Temple and Schur bounds for Fe₃Co as a sulfide-bridged cubane

Sites 1, 2 are Fe²⁺ (s = 2); site 3 is Fe³⁺ (s = 5/2); site 4 is Co²⁺ (s = 3/2). H = Σ J Sᵢ·Sⱼ over 6 bonds (model values, cm⁻¹):
J = 200 on 3–4
J = 170 on 1–4
J = 150 on 1–3, 2–3, 2–4
J = 100 on 1–2
Bound E(S), the lowest energy of total spin S, and find the ground state's spin.

Bounds are rounded outwards (lower ones down, upper ones up), and the squared elements w and the terms of Schur's sum are rounded up. Errors and differences come from the printed numbers.

With S(…) summing spins, H is H₀ = 100 S₁·S₂ + 200 S₃·S₄ + 150 S(1,2)·S(3,4) plus V = 20 S₁·S₄. If S(1,2) and S(3,4) have spins a and b, H₀ has Kambe's levels ε = −25 a(a+1) + 25 b(b+1) + 75 S(S+1) − 1850. Also 20 S₁·S₄ ≥ −20×(3/2)×(2 + 1) = −90.

By Weyl, a sector's nth level is at least its nth ε − 90; ρ is this bound for n = 2. Its first Kambe state has ⟨H⟩ = η ≥ E, where each bond of V adds J × projection factors × the dot product of the groups it joins. V's squared elements w to other states follow from 6j symbols, and only nonzero ones are listed. Temple gives E ≥ η − Σw/(ρ − η) if η < ρ. The Schur complement gives E ≥ L if L < ρ and Σ w/(ε − 90 − L) ≤ η − L.

S = 1, 11 multiplets: (a, b) = (4, 3) at ε = −1900, (3, 2) at −1850, (2, 1) at −1800, (1, 1) at −1700, …
  η = −1900 + 20×(1/2)×(7/24)×(−15) = −1943.75, and ρ = −1940.
  To (3, 2) at −1850: w = 20²×96/49 < 783.68
  To (3, 3) at −1700: w = 20²×21/256 < 32.813
  To (4, 4) at −1700: w = 20²×75/256 < 117.19
  To (3, 4) at −1500: w = 20²×15/12544 < 0.47832
  Temple: E ≥ −1943.75 − 934.16132/3.75 ≥ −2192.86, worse than Weyl's −1990.
  Schur: L = −1970.38 works, as 783.68/30.38 + 32.813/180.38 + 117.19/180.38 + 0.47832/380.38 ≤ 25.796 + 0.182 + 0.6497 + 0.0013 = 26.629 ≤ 26.63.

S = 0, 4 multiplets: (a, b) = (1, 1) at ε = −1850, (2, 2) at −1850, (3, 3) at −1850, (4, 4) at −1850.
  η = −1850 + 20×(1/2)×(−3/4)×(−2) = −1835. The lowest ε is degenerate, so Weyl's E ≥ −1940 stands.

S = 2, 15 multiplets: (a, b) = (4, 2) at ε = −1750, (3, 1) at −1650, (4, 3) at −1600, (3, 2) at −1550, …
  η = −1750 + 20×(1/2)×(1/12)×(−10) = −5275/3, between −1758.334 and −1758.333, and ρ = −1740.
  To (3, 1) at −1650: w = 20²×81/40 = 810
  To (4, 3) at −1600: w = 20²×80/63 < 508
  To (3, 2) at −1550: w = 20²×1/112 < 3.572
  To (3, 3) at −1400: w = 20²×16/735 < 8.708
  Temple: E ≥ −1758.334 − 1330.28/18.333 ≥ −1830.90.
  Schur: L = −1782.8 works, as 810/42.8 + 508/92.8 + 3.572/142.8 + 8.708/292.8 ≤ 18.926 + 5.475 + 0.026 + 0.03 = 24.457 ≤ 24.466.

Diagonalization certifies −1953.3098 ≤ E(1) ≤ −1953.3097. Errors from that upper end, relative to η − E ≈ −1943.75 + 1953.3097 = 9.5597, with Schur and Ritz keeping the lowest Kambe states exactly:
  Weyl: ≥ −1990 (384%)
  Temple: ≥ −2192.86 (2506%)
  1 state: ≥ −1970.38 (179%), ≤ −1943.75 (100%)
  2 states: ≥ −1954.93 (17%), ≤ −1951.97 (14%)
  3 states: ≥ −1953.386 (0.80%), ≤ −1952.71 (6.3%)
  7 states: ≥ −1953.3100 (<0.01%), ≤ −1953.3046 (0.053%)
Second-order perturbation theory, −1943.75 − 783.68/50 − 32.813/200 − 117.19/200 − 0.47832/400 ≈ −1960.17, is too low by 72% of η − E.

For other spins Weyl gives E(3) ≥ −1490 from (4, 1), E(4) ≥ −890 from (4, 1), E(5) ≥ −140 from (4, 1), and no less for the rest. So S = 1 is lowest, by between −1940 + 1953.3097 = 13.3097 and −1835 + 1953.3098 = 118.3098 cm⁻¹.